A lower bound worked in full for the thiopyrylium ion (C₅H₅S⁺), (4e, 4o)

The model geometry is planar C2v, with these bond lengths in Å: C1–C2, C1–C5 1.39; C2–C3, C4–C5 1.37; C3–S, C4–S 1.69; C1–H1 1.08; C2–H2, C5–H5 1.08; C3–H3, C4–H4 1.08. Angles: C5–C1–C2 123°, C3–C2–C1 123°, H2–C2–C1 119°, H3–C3–C2 121°. H is the Coulomb Hamiltonian of 4 electrons in the 4 natural orbitals of a ¹A₁ CASSCF/6-31G solution, with 23 inner orbitals (13 a₁, 2 b₁, 8 b₂) kept full.

Orbitals (C2v labels; main atomic weights):
1 (a₂): π(C2–C3, C4–C5); C3/C4 2p 56%, C2/C5 2p 44%
2 (b₁): π(C1–C2, C1–C5); C2/C5 2p 43%, C1 2p 40%
3 (b₁): π*(C1–C2, C1–C5); C1 2p 55%, C2/C5 2p 24%
4 (a₂): π*(C2–C3, C4–C5); C2/C5 2p 56%, C3/C4 2p 43%

With E_pq = Σ_σ a†_pσ a_qσ, and leaving out the constant energy of the nuclei and inner orbitals, H = Σ h_pq E_pq + ½ Σ (pq|rs)(E_pq E_rs − δ_qr E_ps). The integrals below, rounded to whole millihartrees (mEh), define this finite model, whose lower bounds say nothing about the continuum. Those not related to them by permutation symmetry are zero.
h₁₁ = −1404, h₂₂ = −1458, h₃₃ = −1184, h₄₄ = −1143, h₁₄ = −52, h₂₃ = −42
(11|11) = 321, (22|22) = 342, (33|33) = 387, (44|44) = 330, (11|22) = 273, (11|33) = 275, (11|44) = 318, (22|33) = 354, (22|44) = 291, (33|44) = 290
(12|12) = 43, (13|13) = 49, (14|14) = 77, (23|23) = 89, (24|24) = 51, (34|34) = 28
(11|14) = −4, (11|23) = −21, (12|13) = −41, (12|24) = 44, (12|34) = −25, (13|24) = −38, (13|34) = 17, (14|22) = 50, (14|23) = 10, (14|33) = 43, (14|44) = 19, (22|23) = 52, (23|33) = 81, (23|44) = −17, (24|34) = −31

Enclose its lowest singlet energy E by a trial state and a certificate short enough to check.

Energy bounds are rounded outwards (lower ones down, upper ones up), and floors on eigenvalues and the certificate's constant are rounded down. Gaps come from the printed energies.

The determinant Φ with occupations |2200⟩ has E₀ = 2h₁₁ + 2h₂₂ + (11|11) + (22|22) + 4(11|22) − 2(12|12) = −4055. These orthogonal functions have its spin:
E₃₂²Φ/2, with coupling to Φ (23|23) = 89, lies −2h₂₂ + 2h₃₃ − (22|22) + (33|33) − 4(11|22) + 4(11|33) + 2(12|12) − 2(13|13) = 589 above it
E₃₁E₄₂Φ, with squared norm 4 and coupling to Φ 4(13|24) − 2(14|23) = −172
E₄₁²Φ/2, with coupling to Φ (14|14) = 77
E₄₂²Φ/2, with coupling to Φ (24|24) = 51
E₃₁²Φ/2, with coupling to Φ (13|13) = 49
On Φ and these, H − E₀ has the lower triangle [0; 89, 589; −172, 30, 2594; 77, 0, 30, 587; 51, 28, −102, 43, 730; 49, 43, −102, 28, 0, 738]. The coefficients 1, −0.14, 0.06, −0.12, −0.05, −0.04 give E ≤ −4055 − 38.8946/1.0525 ≤ −4091.95. Full CI, which is numerically exact, gives E ≤ −4093.312, so the correlation energy E₀ − E is 38.312 mEh.

On 4 electrons, H is a sum over pairs of K = (h + h′)/3 + v, where h and h′ act on the pair's two electrons and v is their repulsion. A singlet has on average 3 singlet and 3 triplet pairs. Each costs at least K's lowest eigenvalue for its spin (the D condition). The normalized pair 11 has 2×(−1404)/3 + 321 = −615.0, and 12 has (−1404 − 1458)/3 + 273 ± 43. Here are K's blocks, as rounded lower triangles, each with a floor on its eigenvalues that was proved by exact elimination.
Singlet 11, 14, 22, 23, 33, 44: [−615.0; −30.2, −454.0; 43.0, 62.2, −630.0; −58.0, −63.0, 53.7, −437.7; 49.0, 24.0, 89.0, 94.8, −402.3; 77.0, 2.4, 51.0, −43.8, 28.0, −432.0] ≥ −717.3
Singlet 12, 13, 24, 34: [−638.0; −76.0, −538.7; 76.7, −15.0, −525.0; −28.0, 42.7, −62.0, −457.7] ≥ −702.1
Triplet 12, 13, 24, 34: [−724.0; 6.0, −636.7; 11.3, −35.0, −627.0; −48.0, −8.7, 0, −513.7] ≥ −736.3
Triplet 14, 23: [−608.0; 13.0, −615.7] ≥ −625.5
So E ≥ −3×717.3 − 3×736.3 = −4360.8, a gap of 698% of the correlation energy.

Holes give the Q condition. The full shell has the Fock elements F₁₁ = −1404 + 321 + 2×273 − 43 + 2×275 − 49 + 2×318 − 77 = 480, F₂₂ = −1458 + 342 + 2×273 − 43 + 2×354 − 89 + 2×291 − 51 = 537, F₃₃ = −1184 + 387 + 2×275 − 49 + 2×354 − 89 + 2×290 − 28 = 875, F₄₄ = −1143 + 330 + 2×318 − 77 + 2×291 − 51 + 2×290 − 28 = 829, F₁₄ = 88 and F₂₃ = 87, and the energy tr(h + F) = −2468. Its 4 holes have −F for h and the same repulsion, and form 3 singlet and 3 triplet pairs.
Singlet 11, 14, 22, 23, 33, 44: [1.0; −47.1, −41.3; 43.0, 62.2, −16.0; −58.0, −63.0, 32.5, −27.7; 49.0, 24.0, 89.0, 73.5, −196.3; 77.0, −14.6, 51.0, −43.8, 28.0, −222.7] ≥ −276.6
Singlet 12, 13, 24, 34: [−23.0; −91.0, −127.7; 64.7, −15.0, −113.3; −28.0, 30.7, −77.0, −250.0] ≥ −288.5
Triplet 12, 13, 24, 34: [−109.0; −9.0, −225.7; 23.3, −35.0, −215.3; −48.0, 3.3, −15.0, −306.0] ≥ −318.1
Triplet 14, 23: [−195.3; 13.0, −205.7] ≥ −214.6
So E ≥ −2468 − 3×288.5 − 3×318.1 = −4287.8, a gap of 508%.

Subtracting squares first does better. Let γ_pq = ⟨E_pq⟩ and Γ_pq,rs = Σ_στ ⟨a†_pσ a†_qτ a_sτ a_rσ⟩ = Γ_qp,sr = Γ_rs,pq in a real state, so that ⟨H⟩ = Σ h_pq γ_pq + ½ Σ (pr|qs) Γ_pq,rs. ‖B‖² is ⟨B†B⟩ summed over any spin components, P†_pq = a†_p↑a†_q↓ + a†_q↑a†_p↓ (one term if p = q), and σ_pq = a†_p σ a_q with Pauli's matrices.
s₁ = ‖P†₁₁ + 0.93P†₂₂ + 0.2P†₃₃ + 0.2P†₄₄‖² = 1.9449 − γ₁₁ − 0.8649γ₂₂ − 0.04γ₃₃ − 0.04γ₄₄ + 0.5Γ₁₁,₁₁ + 0.43245Γ₂₂,₂₂ + 0.02Γ₃₃,₃₃ + 0.02Γ₄₄,₄₄ + 0.93Γ₁₁,₂₂ + 0.2Γ₁₁,₃₃ + 0.2Γ₁₁,₄₄ + 0.186Γ₂₂,₃₃ + 0.186Γ₂₂,₄₄ + 0.04Γ₃₃,₄₄
s₂ = ‖P†₁₂ − 0.73P†₁₃ + 0.56P†₂₄ − 0.05P†₃₄‖² = 3.698 − 1.5329γ₁₁ − 1.3136γ₂₂ − 0.5354γ₃₃ − 0.3161γ₄₄ − 1.193γ₁₄ + 1.516γ₂₃ + Γ₁₂,₁₂ + Γ₁₂,₂₁ + 0.5329Γ₁₃,₁₃ + 0.5329Γ₁₃,₃₁ + 0.3136Γ₂₄,₂₄ + 0.3136Γ₂₄,₄₂ + 0.0025Γ₃₄,₃₄ + 0.0025Γ₃₄,₄₃ − 1.46Γ₁₂,₁₃ + 1.12Γ₁₂,₂₄ − 1.46Γ₁₂,₃₁ − 0.1Γ₁₂,₃₄ + 1.12Γ₁₂,₄₂ − 0.1Γ₁₂,₄₃ − 0.8176Γ₁₃,₂₄ + 0.073Γ₁₃,₃₄ − 0.8176Γ₁₃,₄₂ + 0.073Γ₁₃,₄₃ − 0.056Γ₂₄,₃₄ − 0.056Γ₂₄,₄₃
s₃ = ‖P†₂₂ + 0.98P†₂₃ + 0.97P†₁₄ − 0.92P†₁₁‖² = 5.649 − 1.7873γ₁₁ − 1.9604γ₂₂ − 0.9604γ₃₃ − 0.9409γ₄₄ + 1.7848γ₁₄ − 1.96γ₂₃ + 0.4232Γ₁₁,₁₁ + 0.9409Γ₁₄,₁₄ + 0.9409Γ₁₄,₄₁ + 0.5Γ₂₂,₂₂ + 0.9604Γ₂₃,₂₃ + 0.9604Γ₂₃,₃₂ − 1.7848Γ₁₁,₁₄ − 0.92Γ₁₁,₂₂ − 1.8032Γ₁₁,₂₃ + 1.94Γ₁₄,₂₂ + 1.9012Γ₁₄,₂₃ + 1.9012Γ₁₄,₃₂ + 1.96Γ₂₂,₂₃
s₄ = ‖E₁₄ + 0.84E₂₃ + 0.24E₃₂ + 0.23E₄₁‖² = 0.0529γ₁₁ + 0.0576γ₂₂ + 0.7056γ₃₃ + γ₄₄ + 1.0529Γ₁₄,₄₁ + 0.7632Γ₂₃,₃₂ + 0.46Γ₁₁,₄₄ + 0.8664Γ₁₂,₄₃ + 1.7904Γ₁₃,₄₂ + 0.4032Γ₂₂,₃₃
s₅ = ‖E₁₃ − 0.96E₂₄ − 0.21E₄₂ + 0.19E₃₁‖² = 0.0361γ₁₁ + 0.0441γ₂₂ + γ₃₃ + 0.9216γ₄₄ + 1.0361Γ₁₃,₃₁ + 0.9657Γ₂₄,₄₂ + 0.38Γ₁₁,₃₃ − 0.7848Γ₁₂,₃₄ − 1.9998Γ₁₄,₃₂ + 0.4032Γ₂₂,₄₄
s₆ = ‖E₂₁ − 0.79E₃₄ + 0.39E₂₄ − 0.04E₃₁‖² = 1.0016γ₁₁ + 0.7762γ₄₄ + 0.8432γ₁₄ + Γ₁₂,₂₁ + 0.0016Γ₁₃,₃₁ + 0.1521Γ₂₄,₄₂ + 0.6241Γ₃₄,₄₃ + 0.78Γ₁₂,₂₄ − 0.08Γ₁₂,₃₁ − 0.0312Γ₁₂,₃₄ − 1.58Γ₁₃,₂₄ + 0.0632Γ₁₃,₃₄ − 0.6162Γ₂₄,₄₃
s₇ = ‖σ₃₄ + 0.94σ₂₁ + 0.75σ₁₂ + 0.75σ₄₃‖² = 2.6508γ₁₁ + 1.6875γ₂₂ + 1.6875γ₃₃ + 3γ₄₄ − 2.8922Γ₁₂,₁₂ − 1.4461Γ₁₂,₂₁ − 3.125Γ₃₄,₃₄ − 1.5625Γ₃₄,₄₃ − 4.23Γ₁₁,₂₂ − 3.005Γ₁₃,₂₄ − 6.01Γ₁₃,₄₂ − 2.91Γ₁₄,₂₃ − 5.82Γ₁₄,₃₂ − 4.5Γ₃₃,₄₄
s₈ = ‖σ₂₃ − 0.84σ₁₄ − 0.22σ₃₂ + 0.19σ₄₁‖² = 0.1083γ₁₁ + 0.1452γ₂₂ + 3γ₃₃ + 2.1168γ₄₄ − 1.4834Γ₁₄,₁₄ − 0.7417Γ₁₄,₄₁ − 2.0968Γ₂₃,₂₃ − 1.0484Γ₂₃,₃₂ + 0.9576Γ₁₁,₄₄ − 1.4992Γ₁₂,₃₄ − 0.7496Γ₁₂,₄₃ + 3.5272Γ₁₃,₂₄ + 1.7636Γ₁₃,₄₂ + 1.32Γ₂₂,₃₃
s₉ = ‖P†₂₃ − 0.99P†₁₄ − 0.28P†₁₁ − 0.28P†₂₂‖² = 4.117 − 1.0585γ₁₁ − 1.0784γ₂₂ − γ₃₃ − 0.9801γ₄₄ − 0.5544γ₁₄ + 0.56γ₂₃ + 0.0392Γ₁₁,₁₁ + 0.9801Γ₁₄,₁₄ + 0.9801Γ₁₄,₄₁ + 0.0392Γ₂₂,₂₂ + Γ₂₃,₂₃ + Γ₂₃,₃₂ + 0.5544Γ₁₁,₁₄ + 0.0784Γ₁₁,₂₂ − 0.56Γ₁₁,₂₃ + 0.5544Γ₁₄,₂₂ − 1.98Γ₁₄,₂₃ − 1.98Γ₁₄,₃₂ − 0.56Γ₂₂,₂₃
s₁₀ = ‖E₃₄ + 0.78E₂₄ + 0.48E₂₁ − 0.14E₃₁‖² = 0.25γ₁₁ + 1.6084γ₄₄ + 0.4688γ₁₄ + 0.2304Γ₁₂,₂₁ + 0.0196Γ₁₃,₃₁ + 0.6084Γ₂₄,₄₂ + Γ₃₄,₄₃ + 0.7488Γ₁₂,₂₄ − 0.1344Γ₁₂,₃₁ − 0.2184Γ₁₂,₃₄ + 0.96Γ₁₃,₂₄ − 0.28Γ₁₃,₃₄ + 1.56Γ₂₄,₄₃

In ⟨H⟩ − 96.7s₁ − 52s₂ − 33.4s₃ − 50s₄ − 45s₅ − 27s₆ − 5s₇ − 15.7s₈ − 19.6s₉ − 5s₁₀, these coefficients change:
constant: −1.9449×96.7 − 3.698×52 − 5.649×33.4 − 4.117×19.6 ≥ −649.74
γ₁₁: −1404 + 96.7 + 1.5329×52 + 1.7873×33.4 − 0.0529×50 − 0.0361×45 − 1.0016×27 − 2.6508×5 − 0.1083×15.7 + 1.0585×19.6 − 0.25×5 ≈ −1194.66
γ₂₂: −1458 + 0.8649×96.7 + 1.3136×52 + 1.9604×33.4 − 0.0576×50 − 0.0441×45 − 1.6875×5 − 0.1452×15.7 + 1.0784×19.6 ≈ −1235.02
γ₃₃: −1184 + 0.04×96.7 + 0.5354×52 + 0.9604×33.4 − 0.7056×50 − 45 − 1.6875×5 − 3×15.7 + 19.6 ≈ −1236.43
γ₄₄: −1143 + 0.04×96.7 + 0.3161×52 + 0.9409×33.4 − 50 − 0.9216×45 − 0.7762×27 − 3×5 − 2.1168×15.7 + 0.9801×19.6 − 1.6084×5 ≈ −1240.76
γ₁₄: −104 + 1.193×52 − 1.7848×33.4 − 0.8432×27 + 0.5544×19.6 − 0.4688×5 ≈ −115.82
γ₂₃: −84 − 1.516×52 + 1.96×33.4 − 0.56×19.6 ≈ −108.34
Γ₁₁,₁₁: 160.5 − 0.5×96.7 − 0.4232×33.4 − 0.0392×19.6 ≈ 97.25
Γ₁₂,₁₂: 273 − 52 + 2.8922×5 ≈ 235.46
Γ₁₂,₂₁: 43 − 52 − 27 + 1.4461×5 − 0.2304×5 ≈ −29.92
Γ₁₃,₁₃: 275 − 0.5329×52 ≈ 247.29
Γ₁₃,₃₁: 49 − 0.5329×52 − 1.0361×45 − 0.0016×27 − 0.0196×5 ≈ −25.48
Γ₁₄,₁₄: 318 − 0.9409×33.4 + 1.4834×15.7 − 0.9801×19.6 ≈ 290.65
Γ₁₄,₄₁: 77 − 0.9409×33.4 − 1.0529×50 + 0.7417×15.7 − 0.9801×19.6 ≈ −14.64
Γ₂₂,₂₂: 171 − 0.43245×96.7 − 0.5×33.4 − 0.0392×19.6 ≈ 111.71
Γ₂₃,₂₃: 354 − 0.9604×33.4 + 2.0968×15.7 − 19.6 ≈ 335.24
Γ₂₃,₃₂: 89 − 0.9604×33.4 − 0.7632×50 + 1.0484×15.7 − 19.6 ≈ 15.62
Γ₂₄,₂₄: 291 − 0.3136×52 ≈ 274.69
Γ₂₄,₄₂: 51 − 0.3136×52 − 0.9657×45 − 0.1521×27 − 0.6084×5 ≈ −15.91
Γ₃₃,₃₃: 193.5 − 0.02×96.7 ≈ 191.57
Γ₃₄,₃₄: 290 − 0.0025×52 + 3.125×5 ≈ 305.5
Γ₃₄,₄₃: 28 − 0.0025×52 − 0.6241×27 + 1.5625×5 − 5 ≈ 13.83
Γ₄₄,₄₄: 165 − 0.02×96.7 ≈ 163.07
Γ₁₁,₁₄: −8 + 1.7848×33.4 − 0.5544×19.6 ≈ 40.75
Γ₁₁,₂₂: 43 − 0.93×96.7 + 0.92×33.4 + 4.23×5 − 0.0784×19.6 ≈ 3.41
Γ₁₁,₂₃: −82 + 1.8032×33.4 + 0.56×19.6 ≈ −10.8
Γ₁₁,₃₃: 49 − 0.2×96.7 − 0.38×45 = 12.56
Γ₁₁,₄₄: 77 − 0.2×96.7 − 0.46×50 − 0.9576×15.7 ≈ 19.63
Γ₁₂,₁₃: −42 + 1.46×52 = 33.92
Γ₁₂,₂₄: 88 − 1.12×52 − 0.78×27 − 0.7488×5 ≈ 4.96
Γ₁₂,₃₁: −82 + 1.46×52 + 0.08×27 + 0.1344×5 ≈ −3.25
Γ₁₂,₃₄: −76 + 0.1×52 + 0.7848×45 + 0.0312×27 + 1.4992×15.7 + 0.2184×5 ≈ −10.01
Γ₁₂,₄₂: 100 − 1.12×52 = 41.76
Γ₁₂,₄₃: 20 + 0.1×52 − 0.8664×50 + 0.7496×15.7 ≈ −6.35
Γ₁₃,₂₄: −50 + 0.8176×52 + 1.58×27 + 3.005×5 − 3.5272×15.7 − 0.96×5 ≈ −9.98
Γ₁₃,₃₄: 34 − 0.073×52 − 0.0632×27 + 0.28×5 ≈ 29.9
Γ₁₃,₄₂: 20 + 0.8176×52 − 1.7904×50 + 6.01×5 − 1.7636×15.7 ≈ −24.64
Γ₁₃,₄₃: 86 − 0.073×52 ≈ 82.2
Γ₁₄,₂₂: 88 − 1.94×33.4 − 0.5544×19.6 ≈ 12.34
Γ₁₄,₂₃: −50 − 1.9012×33.4 + 2.91×5 + 1.98×19.6 ≈ −60.14
Γ₁₄,₃₂: −76 − 1.9012×33.4 + 1.9998×45 + 5.82×5 + 1.98×19.6 ≈ 18.4
Γ₂₂,₂₃: 104 − 1.96×33.4 + 0.56×19.6 ≈ 49.51
Γ₂₂,₃₃: 89 − 0.186×96.7 − 0.4032×50 − 1.32×15.7 ≈ 30.13
Γ₂₂,₄₄: 51 − 0.186×96.7 − 0.4032×45 ≈ 14.87
Γ₂₄,₃₄: −34 + 0.056×52 ≈ −31.09
Γ₂₄,₄₃: −62 + 0.056×52 + 0.6162×27 − 1.56×5 ≈ −50.25
Γ₃₃,₄₄: 28 − 0.04×96.7 + 4.5×5 ≈ 46.63
Sharing each, unrounded, among its equal moments gives new integrals, and a new K.
Singlet 11, 14, 22, 23, 33, 44: [−601.95; 1.51, −535.79; 3.41, 8.72, −599.92; −7.63, −20.87, 9.47, −472.95; 12.56, 24.04, 30.13, 89.01, −441.16; 19.63, −0.43, 14.87, −43.84, 46.63, −501.04] ≥ −606.31
Singlet 12, 13, 24, 34: [−604.36; −2.72, −588.55; 4.05, −17.31, −566.48; −8.18, 36.75, −58.73, −506.40] ≥ −606.29
Triplet 12, 13, 24, 34: [−544.51; 0.53, −537.60; 0.90, 7.33, −534.66; −1.83, −6.85, −8.48, −534.07] ≥ −544.96
Triplet 14, 23: [−506.52; −39.27, −504.20] ≥ −544.65
So E ≥ −649.74 − 3×606.31 − 3×544.96 = −4103.55, a gap of 27%, and with the short trial state −4103.55 ≤ E ≤ −4091.95.

What each square buys, with the weights optimized afresh each time:
square | E ≥ with those up to it | E ≥ with all but it
s₁ | −4303 | −4230.0
s₂ | −4245.3 | −4195.7
s₃ | −4199.6 | −4175.3
s₄ | −4183.6 | −4146.7
s₅ | −4154.2 | −4140.9
s₆ | −4141.3 | −4135.1
s₇ | −4118.9 | −4127.8
s₈ | −4106.0 | −4115.7
s₉ | −4104.2 | −4105.9
s₁₀ | −4100.3 | −4104.2

A semidefinite program over all squares of aa, a†a† and a†a (DQG) certifies −4094.694 (a gap of 3.6%, in 0.05 s). Adding T1 and T2′, the sums of two squares of cubic operators whose three-electron terms cancel, gives −4093.318 (a gap of 0.016%, in 0.2 s).